An electron in a layer with image forces, an electric field and a Neumann wall: local-energy bounds

In effective atomic units, H = −½ d²/dz² + 0.25/z − 0.02z acts in the 1D continuum region 0 < z < 6, with ψ = 0 at z = 0 and ∂ψ/∂z = 0 at z = 6. The 1/z term is the repulsion from an image charge. The electric force is 0.02, towards the right wall. Bound E, the lowest level, from both sides.

Bounds, including intermediate ones, are rounded outwards (lower ones down, upper ones up). Gaps and shortfalls come from the printed numbers.

Since 0.25/z − 0.02z ≥ −47/600, and the lowest level without it is at least 0.03426, E ≥ −0.04408.

Put z = 6x and write ψ = f(x). On 0 < x < 1,
  Hf = [−25x f″ + (75 − 216x²)f]/(1800x).
The boundary conditions are f(0) = 0 and f′(1) = 0. If f > 0 inside, E lies between the extremes of the local energy e = Hf/f (Barta). For e to stay finite, f needs f″(0) = 3f′(0).

For f = a₀ + a₁x + a₂x² + a₃x³ that means a₀ = 0, 3a₁ − 2a₂ = 0 and a₁ + 2a₂ + 3a₃ = 0, so f = 6x + 9x² − 8x³ = x(6 + 9x − 8x²). Then e = (625 − 632x − 648x² + 576x³)/(3600 + 5400x − 4800x²), which is least at x = 1 and greatest at x = 0, so −79/4200 ≤ E ≤ 25/144.

Degree 4 allows:
  f = x(2 + 3x − 2x³) = 2x + 3x² − 2x⁴,
  f′ = 2 + 6x − 8x³,
  f″ = 6 − 24x²,
  1800x·Hf = 225x² + 168x³ − 798x⁴ + 432x⁶,
  e = (75 + 56x − 266x² + 144x⁴)/(1200 + 1800x − 1200x³).
Expand both polynomials in x^j(1 − x)^(4 − j):
j | numerator | denominator | ratio
0 | 75 | 1200 | 0.0625
1 | 356 | 6600 | 0.0539
2 | 352 | 12600 | 0.0279
3 | −64 | 9000 | −0.0071
4 | 9 | 1800 | 0.0050
The denominators are positive, so f has no other zero and e is a weighted mean of the ratios. Rows 3 and 0, rounded outwards, prove −0.0072 ≤ E ≤ 0.0625.

Degree 7 does better:
  f = x(8 + 12x + 5x² − 5x³ − 6x⁴ − 3x⁵ + 3x⁶) = 8x + 12x² + 5x³ − 5x⁴ − 6x⁵ − 3x⁶ + 3x⁷,
  f′ = 8 + 24x + 15x² − 20x³ − 30x⁴ − 18x⁵ + 21x⁶,
  f″ = 24 + 30x − 60x² − 120x³ − 90x⁴ + 126x⁵,
  1800x·Hf = 150x² + 147x³ + 33x⁴ + 720x⁵ − 2295x⁶ + 1521x⁷ + 648x⁸ − 648x⁹,
  e = (50 + 49x + 11x² + 240x³ − 765x⁴ + 507x⁵ + 216x⁶ − 216x⁷)/(4800 + 7200x + 3000x² − 3000x³ − 3600x⁴ − 1800x⁵ + 1800x⁶).
Expand both polynomials in x^j(1 − x)^(7 − j):
j | numerator | denominator | ratio
0 | 50 | 4800 | 0.01042
1 | 399 | 40800 | 0.00978
2 | 1355 | 147000 | 0.00922
3 | 2780 | 288000 | 0.00965
4 | 3035 | 326400 | 0.00930
5 | 1547 | 208200 | 0.00743
6 | 594 | 67200 | 0.00884
7 | 92 | 8400 | 0.01095
Rows 5 and 7, rounded outwards, prove 0.00743 ≤ E ≤ 0.01096. Subdivision sharpens that to 0.00870 ≤ E ≤ 0.01096, with e least near x = 0.69.

The next level is Δ ≈ 0.349 higher. Polynomials fitted to flatten e about a numerical solution's energy, checked exactly, give:
degree | lower | upper | gap/Δ | seconds
5 | 0.004 | 0.020 | 0.046 | 0.007
7 | 0.00923 | 0.00938 | 4.3e-4 | 0.01
9 | 0.0093028 | 0.0093121 | 2.7e-5 | 0.02
11 | 0.00930733 | 0.00930754 | 6.0e-7 | 0.02

At E ≈ 0.009307 the eigenfunction's series begins x + 1.5x² + 0.638x³ − 0.644x⁴ − 0.766x⁵, and f/8 begins x + 1.5x² + 0.625x³ − 0.625x⁴ − 0.75x⁵. The printed f of degree 7 has ⟨z⟩ ≈ 4.575, against 4.574 for the eigenfunction (both uncertified). Its bounds are 0.0065 Δ apart, while its mean energy is only 1.2e-6 Δ above E (from unrounded values). The comparison bound falls short of the best upper bound by 0.15 Δ (potential's minimum).

The lowest level of H + gz is concave in g, with slope ⟨z⟩. Local-energy bounds put it above 0.0138781 at g = 0.001, above 0.0047305 at g = −0.001 and below 0.0093075 at g = 0. The two chords give 4.5706 ≤ ⟨z⟩ ≤ 4.5770.